A ring of 22 squares around 1/6 of a flux quantum

· · · · A · · ·
· B · · C · · ·
· D E F G H I J
K L ○ ○ ○ ○ M ·
· N O P Q ○ R ·
· · · S T U V ·

A flux f = 1/6 threads the hole ○, and the lettered unit squares are field-free, with Neumann walls. Bound the lowest eigenvalue λ₁ of the continuum magnetic Laplacian.

Bounds, including those on the difference between two levels, are rounded outwards (lower ones down, upper ones up). Gaps and that difference come from the printed bounds.

For an upper bound, let ψ have constant modulus, and let its phase change only across the strips from the hole to the outside: E, F, H, M, O, R and U of length 1; KL, PS and QT of length 2; ACG of length 3; NOPQ of length 4. They cross at right angles in O, P and Q, and add like resistors, to Σ1/length = 109/12, so λ₁ ≤ (π/3)²/(22×109/12) ≤ 0.00549.

From below, split ψ into its means on the squares and a remainder, which costs at least π². That gives 1/λ₁ ≤ 1/a + 1/π², where a is the lowest level of the squares' graph Laplacian, with the phase π/3 on TU. Less 0.00331, that matrix has these Gaussian pivots:

square | neighbours | diagonal | pivot
A | C | 0.99669 | 0.997
B | D | 0.99669 | 0.997
C | A G | 1.99669 | 0.993
D | B E L | 2.99669 | 1.993
E | D F | 1.99669 | 1.495
F | E G | 1.99669 | 1.328
G | C F H | 2.99669 | 1.237
H | G I | 1.99669 | 1.188
I | H J M | 2.99669 | 2.155
J | I | 0.99669 | 0.533
K | L | 0.99669 | 0.997
L | D K N | 2.99669 | 1.126
M | I R | 1.99669 | 1.109
N | L O | 1.99669 | 1.093
O | N P | 1.99669 | 1.082
P | O Q S | 2.99669 | 2.072
Q | P T | 1.99669 | 1.514
R | M V | 1.99669 | 1.064
S | P T | 1.99669 | 1.356
T | Q S U | 2.99669 | 1.049
U | T V | 1.99669 | 1.044
V | R U | 1.99669 | 0.00011

All 22 are positive, so a > 0.00331 and λ₁ ≥ 0.00330. On Crouzeix–Raviart triangles of diameter h:

h | edges | Liu's bound | linear Ritz | gap/Ritz | time
1 | 153 | 0.00361 | 0.00446 | 19% | 20 ms
1/2 | 570 | 0.00383 | 0.00418 | 8.4% | 50 ms
1/4 | 2196 | 0.00392 | 0.00407 | 3.7% | 80 ms
1/8 | 8616 | 0.003964 | 0.004020 | 1.4% | 0.3 s

Given Liu's bound on a higher level, Lehmann–Goerisch with quartic elements encloses two.

f | graph bound | given | λ₁ | λ₂ | strips' bound
1/10 | 0.00118 | λ₃ ≥ 0.16 | 0.001438 to 0.001439 | 0.1090 to 0.1091 | 6π²/29975 ≤ 0.00198
1/6 | 0.00330 | λ₃ ≥ 0.176 | 0.003991 to 0.003992 | 0.09503 to 0.09504 | 2π²/3597 ≤ 0.00549
1/5 | 0.00475 | λ₃ ≥ 0.185 | 0.005742 to 0.005743 | 0.08811 to 0.08813 | 24π²/29975 ≤ 0.00791
3/10 | 0.0105 | λ₃ ≥ 0.21 | 0.01286 to 0.01287 | 0.06847 to 0.06848 | 54π²/29975 ≤ 0.0178
2/5 | 0.0187 | λ₃ ≥ 0.232 | 0.02271 to 0.02272 | 0.05096 to 0.05098 | 96π²/29975 ≤ 0.0317
9/20 | 0.0234 | λ₃ ≥ 0.24 | 0.02850 to 0.02851 | 0.04324 to 0.04325 | 243π²/59950 ≤ 0.0401
1/2 | 0.0272 | λ₃ ≥ 0.243 | 0.03317 to 0.03318 | 0.03793 to 0.03794 | 6π²/1199 ≤ 0.0494

At f = 1/2 they avoid crossing by 0.00475 to 0.00477, and the lower quartic state has these probabilities, in percent and uncertified:

  ·   ·   ·   · 6.6   ·   ·   ·
  · 8.9   ·   · 6.2   ·   ·   ·
  · 8.4 8.0 7.0 5.6 3.7 2.2 2.0
8.2 7.8   ○   ○   ○   ○ 1.0   ·
  · 6.8 5.3 3.6 2.7   ○ 0.1   ·
  ·   ·   · 3.0 2.1 0.7 0.1   ·